Order of two Bloch levels at k = (1/2, 1/2, 0) in a base-centred orthorhombic lattice with space group Cmc2₁

A particle in the infinite continuum has H = −∇² + V, with

V = C₁ − 0.8 C₂ − 0.6 C₃
C₁ = cos x cos y
C₂ = sin 2y sin z
C₃ = sin 2z

The coordinates are the phases bᵢ·r of the conventional cell's reciprocal basis, so ∇² = ∂x² + 0.75∂y² + 1.25∂z², with energies in units of ħ²b₁²/2m. Reciprocal vectors G = (h, j, l) have integer entries with h + j even, and |G|² = h² + 0.75j² + 1.25l².

At Bloch vector k = (1/2, 1/2, 0), sector A is odd under (x, y, z) → (−x, −y, z + π). Sector B is even under (−x, −y, z + π). Bound their lowest levels, E_A and E_B, and Δ = E_B − E_A.

Bounds are rounded outwards (lower ones down, upper ones up). Percentages and bounds on Δ come from the printed numbers.

Term by term V ≥ −(1×1 + 0.8×1 + 0.6×1) = −2.4, and subdividing the cell proves V ≥ v = −2.01.

Sector A has symmetrized waves of kinetic energy 0.4375, 1.6875, 1.6875, …, of which twelve are needed.

function | kinetic energy t | mean square
f₁ = sin(x/2 + y/2) | 0.4375 | 1/2
f₂ = cos(x/2 + y/2) sin z | 1.6875 | 1/4
f₃ = sin(x/2 − 3y/2) | 1.9375 | 1/2
f₄ = sin(3x/2 − y/2) | 2.4375 | 1/2
f₅ = cos(x/2 − 3y/2) sin z | 3.1875 | 1/4
f₆ = sin(3x/2 + 3y/2) | 3.9375 | 1/2
f₇ = sin(x/2 + 5y/2) | 4.9375 | 1/2
f₈ = sin(x/2 + y/2) sin 2z | 5.4375 | 1/4
f₉ = cos(x/2 + 5y/2) sin z | 6.1875 | 1/4
f₁₀ = sin(3x/2 − 5y/2) | 6.9375 | 1/2
f₁₁ = sin(x/2 − 3y/2) sin 2z | 6.9375 | 1/4
f₁₂ = cos(x/2 − 7y/2) sin z | 10.6875 | 1/4

C₁f₁ = −(1/4) f₁ − (1/4) f₃ + (1/4) f₄ + (1/4) f₆
C₂f₁ = (1/2) f₅ − (1/2) f₉
C₃f₁ = f₈
Vf₁ = −0.25 f₁ − 0.25 f₃ + 0.25 f₄ − 0.4 f₅ + 0.25 f₆ − 0.6 f₈ + 0.4 f₉
C₁f₃ = −(1/4) f₁ + (1/4) f₄ − (1/4) f₇ + (1/4) f₁₀
C₂f₃ = −(1/2) f₂ + (1/2) f₁₂
C₃f₃ = f₁₁
Vf₃ = −0.25 f₁ + 0.4 f₂ + 0.25 f₄ − 0.25 f₇ + 0.25 f₁₀ − 0.6 f₁₁ − 0.4 f₁₂

So f₁ has energy θ = 0.4375 − 0.25 = 0.1875, and squared couplings (after normalization) w₃ = 0.25² = 0.0625, w₄ = 0.25² = 0.0625, w₅ = 0.4²/2 = 0.08, w₆ = 0.25² = 0.0625, w₈ = 0.6²/2 = 0.18 and w₉ = 0.4²/2 = 0.08. Orthogonal to f₁ and f₃, H ≥ t + v ≥ 1.6875 − 2.01 = −0.3225. So E = −0.367 is a lower bound if the Schur complement of H − E on f₁ and f₃ is nonnegative. Each other function lowers that by at most the product of its couplings over t + v − E, which leaves 1/2 × [[a, b], [b, c]], with
a = 0.5545 − 0.0625/0.7945 − 0.08/1.5445 − 0.0625/2.2945 − 0.18/3.7945 − 0.08/4.5445 ≥ 0.3317
c = 2.3045 − 0.08/0.0445 − 0.0625/0.7945 − 0.0625/3.2945 − 0.2425/5.2945 − 0.08/9.0445 ≥ 0.3544
|b| = |−0.25 − 0.0625/0.7945| ≤ 0.3287
As a > 0 and ac ≥ b², E_A ≥ −0.367. From above, f₁ + u f₃ has energy (0.1875 − 0.5 u + 1.9375 u²)/(1 + u²), and u = 0.14 gives E_A ≤ 0.153.

Sector B starts at t = 0.4375, 1.6875, 1.6875, …, of which twelve are needed.

function | t | mean square
g₁ = cos(x/2 + y/2) | 0.4375 | 1/2
g₂ = sin(x/2 + y/2) sin z | 1.6875 | 1/4
g₃ = cos(x/2 − 3y/2) | 1.9375 | 1/2
g₄ = cos(3x/2 − y/2) | 2.4375 | 1/2
g₅ = sin(x/2 − 3y/2) sin z | 3.1875 | 1/4
g₆ = cos(3x/2 + 3y/2) | 3.9375 | 1/2
g₇ = cos(x/2 + 5y/2) | 4.9375 | 1/2
g₈ = cos(x/2 + y/2) sin 2z | 5.4375 | 1/4
g₉ = sin(x/2 + 5y/2) sin z | 6.1875 | 1/4
g₁₀ = cos(3x/2 − 5y/2) | 6.9375 | 1/2
g₁₁ = cos(x/2 − 3y/2) sin 2z | 6.9375 | 1/4
g₁₂ = sin(x/2 − 7y/2) sin z | 10.6875 | 1/4

C₁g₁ = (1/4) g₁ + (1/4) g₃ + (1/4) g₄ + (1/4) g₆
C₂g₁ = −(1/2) g₅ + (1/2) g₉
C₃g₁ = g₈
Vg₁ = 0.25 g₁ + 0.25 g₃ + 0.25 g₄ + 0.4 g₅ + 0.25 g₆ − 0.6 g₈ − 0.4 g₉
C₁g₃ = (1/4) g₁ + (1/4) g₄ + (1/4) g₇ + (1/4) g₁₀
C₂g₃ = (1/2) g₂ − (1/2) g₁₂
C₃g₃ = g₁₁
Vg₃ = 0.25 g₁ − 0.4 g₂ + 0.25 g₄ + 0.25 g₇ + 0.25 g₁₀ − 0.6 g₁₁ + 0.4 g₁₂

Here θ = 0.4375 + 0.25 = 0.6875, and w₃ = 0.25² = 0.0625, w₄ = 0.25² = 0.0625, w₅ = 0.4²/2 = 0.08, w₆ = 0.25² = 0.0625, w₈ = 0.6²/2 = 0.18 and w₉ = 0.4²/2 = 0.08. Keeping g₁ and g₃, with E = −0.37 below 1.6875 − 2.01:
a = 1.0575 − 0.0625/0.7975 − 0.08/1.5475 − 0.0625/2.2975 − 0.18/3.7975 − 0.08/4.5475 ≥ 0.835
c = 2.3075 − 0.08/0.0475 − 0.0625/0.7975 − 0.0625/3.2975 − 0.2425/5.2975 − 0.08/9.0475 ≥ 0.471
|b| = |0.25 − 0.0625/0.7975| ≤ 0.172
As a > 0 and ac ≥ b², E_B ≥ −0.37. From above, g₁ + u g₃ has energy (0.6875 + 0.5 u + 1.9375 u²)/(1 + u²), and u = −0.19 gives E_B ≤ 0.64.

So far −0.523 ≤ Δ ≤ 1.007, which leaves the order open. Now let P project on a sector's n functions of least kinetic energy, listed above or not. Ritz's upper bound ignores the rest. Schur's lower bound keeps the couplings to them, but lowers V to −2.01 among them. Aronszajn's lowers W = V + 2.01 ≥ 0 to WP(PWP)⁻¹PW, and also bounds the second level, which Temple's inequality needs.

sector | n | Ritz (upper) | Schur | Aronszajn | Temple | (upper − best lower)/splitting | time
A | 1 | 0.19 | −0.33 | −0.33 | no bound | 107% | 4 ms
A | 3 | 0.19 | −0.34 | −0.26 | no bound | 92% | 4 ms
A | 7 | 0.091 | −0.017 | −0.009 | −0.188 | 21% | 4 ms
A | 17 | 0.0253 | 0.0200 | 0.0203 | 0.0028 | 1.0% | 6 ms
A | 38 | 0.02169 | 0.02120 | 0.02121 | 0.01756 | 0.098% | 9 ms
A | 87 | 0.021307 | 0.021263 | 0.021263 | 0.020731 | 0.0090% | 21 ms
A | 192 | 0.02126699 | 0.02126688 | 0.02126688 | 0.02126465 | 2.3×10⁻⁵% | 80 ms
B | 1 | 0.69 | −0.33 | −0.33 | no bound | 209% | 4 ms
B | 3 | 0.69 | −0.23 | −0.14 | no bound | 170% | 5 ms
B | 7 | 0.58 | 0.45 | 0.46 | −0.43 | 25% | 4 ms
B | 17 | 0.5142 | 0.5067 | 0.5072 | 0.4253 | 1.4% | 6 ms
B | 38 | 0.50951 | 0.50874 | 0.50876 | 0.49167 | 0.15% | 9 ms
B | 87 | 0.508894 | 0.508848 | 0.508849 | 0.507164 | 0.0092% | 22 ms
B | 192 | 0.50885342 | 0.50885329 | 0.50885329 | 0.50884549 | 2.7×10⁻⁵% | 77 ms

Hence 0.48758630 ≤ Δ ≤ 0.48758654, and A is lower. Among all the levels at this k (uncertified), E_A is band 1 and E_B is band 2.

First-order perturbation theory gives Δ = 0.5. Second order gives 0.1875 − 0.0625/1.5 − 0.0625/2 − 0.08/2.75 − 0.0625/3.5 − 0.18/5 − 0.08/5.75 ≈ 0.0177 for A, which is provably too low, by about 0.73% of |Δ|. For B it gives 0.6875 − 0.0625/1.5 − 0.0625/2 − 0.08/2.75 − 0.0625/3.5 − 0.18/5 − 0.08/5.75 ≈ 0.5177, which is provably too high, by about 1.8% of |Δ|.

Against E_B ≈ 0.5089, at n = 7 the Ritz value, 0.5791, is 0.0702 too high and the Schur bound, 0.4561, is 0.0528 too low. The omitted part of the state has mean kinetic energy 5.0 and mean potential −0.2 (uncertified), where the bound assumes −2.01. Giving every omitted function the least of their kinetic energies, 3.6875, makes the Schur bound 0.3363, which multiplies its error by 3.3. Using the floor −2.4 instead makes the Schur bound 0.4311, which multiplies its error by 1.5.